Is there a bond in the 4fσu state of He₂³⁺?

An electron in ℝ³ has H = −½Δ − 2/r_A − 2/r_B in atomic units, with A and B fixed R apart. In ξ = (r_A+r_B)/R and η = (r_B−r_A)/R, the level that becomes 4f in the united atom, 4fσu, has axial angular momentum m = 0, no node in ξ and 3 nodes in η. With its energy E(R), does W = E + 4/R have a well, or dip under its limit at infinite R?

Bounds are rounded outwards (lower ones down, upper ones up), with distances after "good to" rounded up. The percentage and the limit on t come from the printed numbers, and are rounded down.

At large R, 4fσu becomes the antisymmetric pair of n = 2 parabolic states with n₁ = 0, n₂ = 1, at −1/2. There W ≈ −1/2 + 2/R − 3/R² − 3/R³ (uncertified), which repels at long range through the charges 2 and 1 of the fragments.

With E = −2p²/R², 2r_Ar_B(H−E) is the sum of X = −∂(ξ²−1)∂ + p²(ξ²−1) − 4Rξ on ξ > 1 and Y = −∂(1−η²)∂ + p²(1−η²) on |η| < 1. X's lowest eigenvalue α and Y's fourth β grow with p and cancel at the level, so 4fσu lies above a trial energy exactly when α + β > 0 there. On Laguerre and Legendre series, X and Y are diagonal plus a sum of squares. Dropping the squares beyond a cut gives exact floors under α and β, and zeroing the coefficients beyond it gives ceilings. At R = 13, cuts at N Laguerre and L Legendre terms of the right parity give:
N | L | W ≥ | W ≤ | above −1/2?
2 | 3 | −0.510 | −0.337 | undecided
2 | 4 | −0.384 | −0.362 | yes
2 | 5 | −0.366 | −0.364 | yes

By the virial theorem the product RE falls as R grows, with slope −⟨−½Δ⟩. So a floor under E at R keeps W ≥ −1/2 inwards as far as (RE + 4)/(−1/2). From R = 50:
E(50) ≥ −0.542, so RW ≥ 50×(−0.542) + 4 = −23.1, good to 46.2.
E(46.2) ≥ −0.545, so RW ≥ 46.2×(−0.545) + 4 = −21.179, good to 42.4.
E(42.4) ≥ −0.549, so RW ≥ 42.4×(−0.549) + 4 = −19.2776, good to 38.6.
E(38.6) ≥ −0.554, so RW ≥ 38.6×(−0.554) + 4 = −17.3844, good to 34.8.
E(34.8) ≥ −0.561, so RW ≥ 34.8×(−0.561) + 4 = −15.5228, good to 31.1.
E(31.1) ≥ −0.568, so RW ≥ 31.1×(−0.568) + 4 = −13.6648, good to 27.4.
E(27.4) ≥ −0.578, so RW ≥ 27.4×(−0.578) + 4 = −11.8372, good to 23.7.
E(23.7) ≥ −0.591, so RW ≥ 23.7×(−0.591) + 4 = −10.0067, good to 20.1.
E(20.1) ≥ −0.608, so RW ≥ 20.1×(−0.608) + 4 = −8.2208, good to 16.5.
E(16.5) ≥ −0.634, so RW ≥ 16.5×(−0.634) + 4 = −6.461, good to 13.
E(13) ≥ −0.673, so RW ≥ 13×(−0.673) + 4 = −4.749, good to 9.5.
E(9.5) ≥ −0.732, so RW ≥ 9.5×(−0.732) + 4 = −2.954, good to 6.
E(6) ≥ −0.769, so RW ≥ 6×(−0.769) + 4 = −0.614, good to 1.3.
E(1.3) ≥ −0.512, so RW ≥ 1.3×(−0.512) + 4 = 3.3344, which isn't negative.
These 14 steps (60 ms) prove W ≥ −1/2 for all R ≤ 50. They exclude neither a well above −1/2 nor one beyond 50. The 2/R alone would allow steps of 2/(1/2) ≈ 4; the first is 3.8, and the shortest but the last 3.5.

At R = 13, E ≤ −0.6725 lies at least 0.172 under −1/2, which is at least 55.9% of the repulsion 4/13. Multiplying both charges by t and dividing R by t multiplies E by t² and the repulsion by t³, so 4fσu would dip under its limit for t < 0.559.